Two qubits with antisymmetric exchange, and one mode with bond coupling

With Pauli matrices X, Y, Z and an untruncated oscillator a, in units of a's quantum,
H = Z₁ + Z₂ − 0.5(X₁Z₂ − Z₁X₂) + a†a + 0.2(X₁Z₂ − Z₁X₂)(a + a†).
Bound the ground energy E from below, by sums of squares and by constraints on the ground state's moments.

Bounds are rounded outwards (lower ones down, upper ones up). Gaps and percentages come from the printed numbers.

H is real. A Ritz state with up to 6 quanta gives E ≤ −2.29077298, which is S ≈ 0.0547 below the uncoupled level at −2.2361. Dropping the square A†A with A = 0.2(X₁Z₂ − Z₁X₂) + a leaves −0.08 + Z₁ + Z₂ − 0.5(X₁Z₂ − Z₁X₂) + 0.08Y₁Y₂, so E ≥ −2.3339, a gap of 0.79 S.

Any other squares A†A may be dropped too, if what remains acts on the qubits alone. Letting A combine a, a† and qubit operators of the same symmetry gives −2.29095, closing 99.6% of that gap. Further terms in A, the best pair first, with the runners-up in brackets:
Y₁Y₂a and Y₁Y₂a†: −2.2907786, 99.99% closed (in their place, the pair with Z₁Z₂a would reach about −2.2908256 and that with X₁Z₂a −2.2908281).

Allowing every A that is linear in the oscillator is the same as minimizing ⟨H⟩ over moments of degree 2 with all ⟨A†A⟩ ≥ 0, and gives −2.29077300. An eigenstate also has ⟨[H, O]⟩ = 0.
A ground state has ⟨O†[H, O]⟩ ≥ 0 as well, since O cannot lower its energy. One case limits the fourth moment:
O = a²: ⟨0.4(X₁Z₂a†²a − Z₁X₂a†²a) + 2a†²a²⟩ ≤ 0.

In the table O runs over the products whose commutator fits the degree, and ⟨Oᵢ†[H, Oⱼ]⟩ is a positive matrix.
constraints | moments | lower bound | gap/S | time
degree 2: squares | 51 | −2.29077300 | 3.7e-7 | 20 ms
and [H, O] | 51 | −2.29077299 | 1.8e-7 | 20 ms
and O†[H, O] | 51 | −2.29077299* | 1.8e-7 | 50 ms
degree 4: squares alone | 125 | −2.29077300 | 3.7e-7 | 40 ms
and O†[H, O] for O = a² | 125 | −2.29077299 | 1.8e-7 | 50 ms
and [H, O] | 125 | −2.29077299* | 1.8e-7 | 60 ms
and O†[H, O] | 125 | −2.29077299* | 1.8e-7 | 0.2 s
*Proved, but the solver was too inaccurate to tell whether these constraints give more.
The solver's residuals are bounded with the ground state's ‖aᵏψ‖ ≤ 0.4ᵏ, which follows from taking those powers for O. Maximizing ⟨H⟩ under the last row's constraints gives E ≤ −2.2907729 with no trial state.

With ⟨H⟩ held below the Ritz bound, the sixth row encloses these moments of the equal mixture of ground states:
moment | first row's optimum (uncertified) | proved
⟨Z₁⟩ | −0.865 | [−0.8652, −0.8651]
⟨Z₂⟩ | −0.865 | [−0.8652, −0.8651]
⟨X₁Z₂⟩ | 0.490 | [0.4896, 0.4897]
⟨Z₁X₂⟩ | −0.490 | [−0.4897, −0.4896]
⟨X₁Z₂a⟩ | −0.144 | [−0.1445, −0.1444]
⟨Z₁X₂a⟩ | 0.144 | [0.1444, 0.1445]
⟨a²⟩ | 0.058 | [0.0577, 0.0578]
⟨a†a⟩ | 0.045 | [0.0446, 0.0447]